Building Bazley's bound for ¹Σg⁺, ³Σu⁺ and ¹Σu⁺ in two electrons on three charges 2/3 (line, R = 2 bohr)

Two electrons move in the continuum around fixed point charges: X(1), X(2) and X(3) lie on a line in that order, with spacing R, where R = 2. In atomic units Ĥ = h₁ + h₂ + 1/r₁₂, with h = −∇²/2 − (2/3)/r_X(1) − (2/3)/r_X(2) − (2/3)/r_X(3). Energies omit the Coulomb energy among the centres, 2·(4/9)/2 + (4/9)/4 ≈ 0.556. The point group is D∞h, of whose rotations about the z axis only multiples of 45° are used to sort the states. In each of the sectors ¹Σg⁺ (totally symmetric), ³Σu⁺ (transforming like z) and ¹Σu⁺, the levels are E₀ ≤ E₁ ≤ …, with each multiplet counted once. Which configurations carry the lower bound on E₀?

Bounds are rounded outwards (lower ones down, upper ones up). Gaps and percentages come from the printed numbers.

The states of h below −0.097 are counted by the eigenvalues above 1 of its Birman–Schwinger kernel. Expanding that in 1518 Sturmians, with a bound on the rest, shows that eigenvalue number 31 is at most 0.958, so there are only 30: 6×σg + 4×σu + 4×πu + 2×πg + 2×δg + δu + φu. Gaussian orbitals |i⟩ approximate those, and 3×σg + πg + δg + 2×σu + 2×πu more, marked °, allow for correlation. Bounds on their residuals prove h ≥ Σ eᵢ|i⟩⟨i| − 0.097(1 − P), where P projects on all 43. These are the main ones used below, with their radius about the centre of charge, their mean inverse distance from each kind of centre (which shows where they sit) and their e:

orbital | √⟨r²⟩ | ⟨1/r_X(1)⟩ | ⟨1/r_X(2)⟩ | e
1σg | 1.92 | 0.53 | 0.80 | −0.8555
1σu | 2.80 | 0.57 | 0.44 | −0.5809
1πu | 3.64 | 0.30 | 0.36 | −0.3795
2σg | 4.49 | 0.31 | 0.41 | −0.3400
3σg | 4.9 | 0.30 | 0.26 | −0.2646
2σu | 6.7 | 0.22 | 0.20 | −0.2293
1πg | 5.6 | 0.23 | 0.22 | −0.2267
4σg | 9.1 | 0.15 | 0.19 | −0.1700
3σu | 9.0 | 0.14 | 0.13 | −0.1304
2πg | 11 | 0.12 | 0.12 | −0.1261
6σg | 15 | 0.09 | 0.11 | −0.1020
3πg° | 6.1 | 0.35 | 0.34 | −0.0354
5σu° | 6.1 | 0.47 | 0.40 | −0.0214
8σg° | 7.1 | 0.32 | 0.61 | 0.0001

Without repulsion a configuration has its bare energy, the sum of its e. A state with an electron outside P is only known to lie above −0.8555 − 0.097 = −0.9525, a ceiling on every bound from these orbitals. Bazley's projection restores part of the repulsion: by Cauchy–Schwarz, 1/r₁₂ is at least the operator that is (Q r₁₂ Q)⁻¹ on a set Q of configurations and 0 elsewhere, so that replacement lowers every level. A bound is set either by an eigenvalue of the matrix inside Q or by something left outside. Q starts from the lowest configuration. Each later step adds the lowest one outside if that holds the bound down, and otherwise the one that gains most at that step. The first few give a certificate: with their bare energies D on a diagonal and a rounded matrix M ≥ Q r₁₂ Q, completing squares in D + M⁻¹ − x leaves as many negative ones as there are eigenvalues below x. That is done with the exact M⁻¹ and shown rounded, without terms under 0.0005, and rounding M and x can leave it a little below the table's row for the same configurations. The conclusions use each table's last row, and not these short certificates.

¹Σg⁺ has 9·10/2 (σg⊗σg) + 6·7/2 (σu⊗σu) + 6·7/2 (πu⊗πu) + 3·4/2 (πg⊗πg) + 3·4/2 (δg⊗δg) + 1·2/2 (δu⊗δu) + 1·2/2 (φu⊗φu) = 101 configurations. From above, 256 correlated Gaussians give −1.2669, which leaves 0.4441 to recover from bare (1σg)².

added to Q | its bare energy | bound set by | E₀ ≥ | recovered
(1σg)² | −0.8555 − 0.8555 = −1.7110 | Q's matrix | −1.3045 | 91.5%
1σg 2σg | −0.8555 − 0.3400 = −1.1955 | Q's matrix | −1.2983 | 92.9%
(1σu)² | −0.5809 − 0.5809 = −1.1618 | Q's matrix | −1.2941 | 93.9%
(1πu)² | −0.3795 − 0.3795 = −0.7590 | Q's matrix | −1.2918 | 94.4%
1σg 8σg° | −0.8555 + 0.0001 = −0.8554 | Q's matrix | −1.2896 | 94.9%
1σg 4σg | −0.8555 − 0.1700 = −1.0255 | Q's matrix | −1.2880 | 95.2%
1σg 6σg | −0.8555 − 0.1020 = −0.9575 | Q's matrix | −1.2867 | 95.5%
all 101 |  | Q's matrix | −1.2756 | 98.0%

For the first three, with x = −1.297:

rows of M | rows of M⁻¹, to four decimals | diagonal of D + M⁻¹ − x
2.47  −0.72  0.56 | 0.4357  0.0623  −0.0559 | 0.0217
−0.72  4.38  −0.73 | 0.0623  0.2453  0.0406 | 0.3468
0.56  −0.73  3.55 | −0.0559  0.0406  0.2989 | 0.4341

The quadratic form is about 0.434(v₃ − 0.129v₁ + 0.094v₂)² + 0.343(v₂ + 0.197v₁)² + 0.0012v₁². Outside Q nothing is below 1σg 3σg at −1.1201, so E₀ ≥ −1.297, against the table's −1.2941.

³Σu⁺ has 9·6 (σg⊗σu) + 6·3 (πu⊗πg) + 3·1 (δg⊗δu) = 75 configurations. From above, 256 correlated Gaussians give −1.1449, which leaves 0.2915 to recover from bare 1σg 1σu.

added to Q | its bare energy | bound set by | E₀ ≥ | recovered
1σg 1σu | −0.8555 − 0.5809 = −1.4364 | Q's matrix | −1.1637 | 93.6%
1σu 2σg | −0.5809 − 0.3400 = −0.9209 | Q's matrix | −1.1573 | 95.7%
1σg 5σu° | −0.8555 − 0.0214 = −0.8769 | Q's matrix | −1.1564 | 96.1%
1σg 2σu | −0.8555 − 0.2293 = −1.0848 | Q's matrix | −1.1553 | 96.4%
1σu 4σg | −0.5809 − 0.1700 = −0.7509 | Q's matrix | −1.1545 | 96.7%
1σu 8σg° | −0.5809 + 0.0001 = −0.5808 | Q's matrix | −1.1539 | 96.9%
1σu 3σg | −0.5809 − 0.2646 = −0.8455 | Q's matrix | −1.1533 | 97.1%
all 75 |  | Q's matrix | −1.1471 | 99.2%

For the first three, with x = −1.158:

rows of M | rows of M⁻¹, to four decimals | diagonal of D + M⁻¹ − x
3.68  −0.89  −0.34 | 0.2847  0.0469  0.0178 | 0.0063
−0.89  5.34  0.16 | 0.0469  0.1952  −0.0030 | 0.4323
−0.34  0.16  5.03 | 0.0178  −0.0030  0.2001 | 0.4812

The quadratic form is about 0.481(v₃ + 0.037v₁ − 0.006v₂)² + 0.432(v₂ + 0.109v₁)² + 0.0006v₁². Outside Q nothing is below 1σg 2σu at −1.0848, so E₀ ≥ −1.158, against the table's −1.1564.

¹Σu⁺ has 9·6 (σg⊗σu) + 6·3 (πu⊗πg) + 3·1 (δg⊗δu) = 75 configurations. From above, 256 correlated Gaussians give −1.0221, which leaves 0.4143 to recover from bare 1σg 1σu.

added to Q | its bare energy | bound set by | E₀ ≥ | recovered
1σg 1σu | −0.8555 − 0.5809 = −1.4364 | 1σg 2σu | −1.0848 | 84.9%
1σg 2σu | −0.8555 − 0.2293 = −1.0848 | Q's matrix | −1.0468 | 94.0%
1σu 3σg | −0.5809 − 0.2646 = −0.8455 | Q's matrix | −1.0442 | 94.7%
1σg 5σu° | −0.8555 − 0.0214 = −0.8769 | Q's matrix | −1.0417 | 95.3%
1πu 1πg | −0.3795 − 0.2267 = −0.6062 | Q's matrix | −1.0402 | 95.6%
1πu 3πg° | −0.3795 − 0.0354 = −0.4149 | Q's matrix | −1.0391 | 95.9%
1πu 2πg | −0.3795 − 0.1261 = −0.5056 | Q's matrix | −1.0382 | 96.1%
all 75 |  | Q's matrix | −1.0303 | 98.0%

For the first three, with x = −1.046:

rows of M | rows of M⁻¹, to four decimals | diagonal of D + M⁻¹ − x
2.55  −0.71  −0.44 | 0.4108  0.0446  0.0363 | 0.0204
−0.71  6.55  −0.01 | 0.0446  0.1575  0.0042 | 0.1187
−0.44  −0.01  4.99 | 0.0363  0.0042  0.2036 | 0.4041

The quadratic form is about 0.404(v₃ + 0.090v₁ + 0.011v₂)² + 0.119(v₂ + 0.373v₁)² + 0.0007v₁². Outside Q nothing is below 1σg 3σu at −0.9859, so E₀ ≥ −1.046, against the table's −1.0442.

Taking out of the full Q every configuration with an orbital of one symmetry lowers the bounds by:

orbitals | ¹Σg⁺ | ³Σu⁺ | ¹Σu⁺
σg | 0.4354 (to bare (1σg)²) | 0.2893 (to bare 1σg 1σu) | 0.4061 (to bare 1σg 1σu)
σu | 0.0064 | 0.2893 (to bare 1σg 1σu) | 0.4061 (to bare 1σg 1σu)
πu | 0.0080 | 0.0021 | 0.0061
πg | 0.0005 | 0.0021 | 0.0061
δg | 0.0003 | under 0.0001 | under 0.0001
δu | under 0.0001 | under 0.0001 | under 0.0001
φu | under 0.0001 | unused | unused

The full bounds took 20 s. In the vector that attains each (uncertified), the slack comes from the projected repulsion and from replacing h by e. Those two parts reach from the unrounded bound up to that vector's own true energy, and so need not add up to the gap to the Gaussians' upper bound. That gap is also given relative to the ionization energy (the ion's ground energy, from a separate trial function, less this level's upper bound: −0.855 + 1.266 = 0.411 for ¹Σg⁺, −0.855 + 1.144 = 0.289 for ³Σu⁺, −0.855 + 1.022 = 0.167 for ¹Σu⁺).

sector | leading weights | true − projected repulsion | ⟨h₁ + h₂⟩ − bare | gap
¹Σg⁺ | (1σg)² 0.891, 1σg 2σg 0.062, (1σu)² 0.032 | 0.3826 − 0.3727 = 0.0099 | 0.0015 | 0.0087 (2.1%)
³Σu⁺ | 1σg 1σu 0.957, 1σu 2σg 0.017, 1σg 2σu 0.016 | 0.2702 − 0.2688 = 0.0014 | 0.0012 | 0.0022 (0.76%)
¹Σu⁺ | 1σg 1σu 0.778, 1σg 2σu 0.186, 1σu 3σg 0.010 | 0.3265 − 0.3186 = 0.0079 | 0.0034 | 0.0082 (4.9%)